Seven quantum particles joined as a network of 8 bonds: bounds from springs

Seven distinguishable particles of mass 1, except that numbers 1 and 2 have mass 2, move in the two-dimensional continuum at zero total momentum. They are bonded along 14, 15, 24, 25, 34, 35, 36, 37, and H = Σpᵢ²/2mᵢ + Σ_bonds v(r), with ħ = 1. Bound the ground-state energy E for v = −1/r and v = r³.

Bounds are rounded outwards (lower ones down, upper ones up), and the constants in their formulas in the safe direction. Percentages come from the printed numbers.

If the kinetic energy is at least Σap², with each p conjugate to its bond, then E is at least the sum of the lowest levels e(a) of ap² + v. The naive split divides each particle's 1/2m equally among its bonds. Any springs kr²/2 on the bonds give a split that wastes nothing: if their ground state has ⟨r²⟩ = D on a bond, then a = kD²/2 and p = Σₗ⟨rₗ·r⟩pₗ/⟨r²⟩ (optimized Hall–Post). In the tables D, a and e are rounded down in turn, and sums count each bond of a row. For k = 1 the normal modes' z = ω² solve (z − 1)²(z − 3)²(z² − 6z + 3) = 0, and are 0.551, 1, 1, 3, 3, 5.45, so Σω = ΣD ≈ 8.54.
bonds | naive a | D | a
14, 15, 24, 25 | 1/8 + 1/6 = 7/24 | 0.955532 | 0.456520
34, 35 | 1/8 + 1/6 = 7/24 | 1.057769 | 0.559437
36, 37 | 1/8 + 1/2 = 5/8 | 1.301404 | 0.846826

For v = −1/r, scaling gives e(a) = −1/a. The best springs obey k ∝ 1/D^(3/2), solved by iteration (0.05 s) and rounded.
bond | naive e | e at k = 1 | tuned k | D | a | e
14 (×4) | −3.429 | −2.191 | 1 | 0.9772 | 0.4774 | −2.095
34 (×2) | −3.429 | −1.788 | 0.67 | 1.2781 | 0.5472 | −1.828
36 (×2) | −1.600 | −1.181 | 0.22 | 2.6725 | 0.7856 | −1.273
Summing over bonds gives E ≥ −23.774 (naive), −14.702 (k = 1) and −14.582 (tuned k). Parabolas α + 1.15 kr²/2 that touch v lie above it, so envelope theory gives Σα + Σω ≤ −10.933 + 6.798 × √1.15, and E ≤ −3.642. A Gaussian with variances sD has ⟨H⟩ ≤ 1.6994/s − 8.8217/√s, so E ≤ −11.448 at s = 0.148. Write it as exp(−ρ²/4s). Any function of this hyperradius ρ sees at most −0.56647∇² − 28.601/ρ in 12 dimensions, the operator that reproduces those terms, so E ≤ −11.934.
Thus −14.582 ≤ E ≤ −11.934. Relative to the best upper bound, the three splits fall short by 99%, 23% and 22%, and the envelope misses by 69%. Tuning the springs closes 4% of the gap left at k = 1.

For v = r³, scaling gives e(a) ≥ 2.18746 a^(3/5). The best springs obey k ∝ √D, solved by iteration (0.06 s) and rounded.
bond | naive e | e at k = 1 | tuned k | D | a | e
14 (×4) | 1.044 | 1.36652 | 0.88 | 1.015744 | 0.453963 | 1.36192
34 (×2) | 1.044 | 1.54379 | 0.92 | 1.105051 | 0.561723 | 1.54758
36 (×2) | 1.649 | 1.97977 | 1 | 1.304483 | 0.850837 | 1.98539
Summing over bonds gives E ≥ 9.562 (naive), 12.51320 (k = 1) and 12.51362 (tuned k). Parabolas α + 2.68 kr²/2 that touch v lie below it, so envelope theory gives Σα + Σω ≥ −2.240 + 8.217 × √2.68, and E ≥ 11.211. A Gaussian with variances sD has ⟨H⟩ ≤ 2.0545/s + 35.336 s^(3/2), so E ≤ 12.566 at s = 0.272. Functions of its hyperradius see at most −0.68484∇² + 0.80117 ρ³ in 12 dimensions, so E ≤ 12.552.
Thus 12.51362 ≤ E ≤ 12.552. Relative to the best upper bound, the three splits fall short by 24%, 0.31% and 0.31%, and the envelope misses by 11%. Tuning the springs closes 1% of the gap left at k = 1.